Temple and Schur bounds for Ni₄ as a cubane

All 4 sites are Ni²⁺ (s = 1). H = Σ J Sᵢ·Sⱼ over 6 bonds (model values, cm⁻¹):
J = 12 on 2–4, 3–4
J = 5 on 1–2, 2–3
J = 4 on 1–3, 1–4
Bound E(S), the lowest energy of total spin S, and find the ground state's spin.

Bounds are rounded outwards (lower ones down, upper ones up), and the squared elements w and the terms of Schur's sum are rounded up. Errors and differences come from the printed numbers.

With S(…) summing spins, H is H₀ = 5 S₂·S₃ + 12 S(2,3)·S₄ + 4 S₁·S(2,3,4) plus V = S₁·S₂. If S(2,3) and S(2,3,4) have spins a and b, H₀ has Kambe's levels ε = −3.5 a(a+1) + 4 b(b+1) + 2 S(S+1) − 26. Also S₁·S₂ ≥ −1×(1 + 1) = −2.

By Weyl, a sector's nth level is at least its nth ε − 2; ρ is this bound for n = 2. Its first Kambe state has ⟨H⟩ = η ≥ E, where each bond of V adds J × projection factors × the dot product of the groups it joins. V's squared elements w to other states follow from 6j symbols, and only nonzero ones are listed. Temple gives E ≥ η − Σw/(ρ − η) if η < ρ. The Schur complement gives E ≥ L if L < ρ and Σ w/(ε − 2 − L) ≤ η − L.

S = 0, 3 multiplets: (a, b) = (2, 1) at ε = −39, (1, 1) at −25, (0, 1) at −18.
  η = −39 + 1×(3/4)×(−2) = −40.5, and ρ = −27.
  To (1, 1) at −25: w < 0.4167
  Temple: E ≥ −40.5 − 0.4167/13.5 ≥ −40.5309.
  Schur: L = −40.5308 works, as 0.4167/13.5308 ≤ 0.0308 ≤ 0.0308.

S = 1, 6 multiplets: (a, b) = (2, 1) at ε = −35, (1, 0) at −29, (1, 1) at −21, (2, 2) at −19, …
  η = −35 + 1×(3/4)×(−1) = −35.75, and ρ = −31.
  To (1, 0) at −29: w < 0.5556
  To (1, 1) at −21: w < 0.1042
  To (2, 2) at −19: w = 3/16 = 0.1875
  To (1, 2) at −5: w < 0.006945
  Temple: E ≥ −35.75 − 0.854245/4.75 ≥ −35.9299.
  Schur: L = −35.8847 works, as 0.5556/4.8847 + 0.1042/12.8847 + 0.1875/14.8847 + 0.006945/28.8847 ≤ 0.11375 + 0.00809 + 0.0126 + 0.00025 = 0.13469 ≤ 0.1347.

Diagonalization certifies −40.527836 ≤ E(0) ≤ −40.527835. Errors from that upper end, relative to η − E ≈ −40.5 + 40.527835 = 0.027835, with Schur and Ritz keeping the lowest Kambe states exactly:
  Weyl: ≥ −41 (1696%)
  Temple: ≥ −40.5309 (11%)
  1 state: ≥ −40.5308 (11%), ≤ −40.5 (100%)
  2 states: ≥ −40.527847 (0.043%), ≤ −40.52772 (0.41%)
Second-order perturbation theory, −40.5 − 0.4167/14 ≈ −40.5298, is too low by 7.1% of η − E.

For other spins Weyl gives E(2) ≥ −29 from (2, 1), E(3) ≥ −1 from (2, 2), E(4) ≥ 39 from (2, 3). So S = 0 is lowest, by between −35.8847 + 40.527835 = 4.643135 and −35.75 + 40.527836 = 4.777836 cm⁻¹.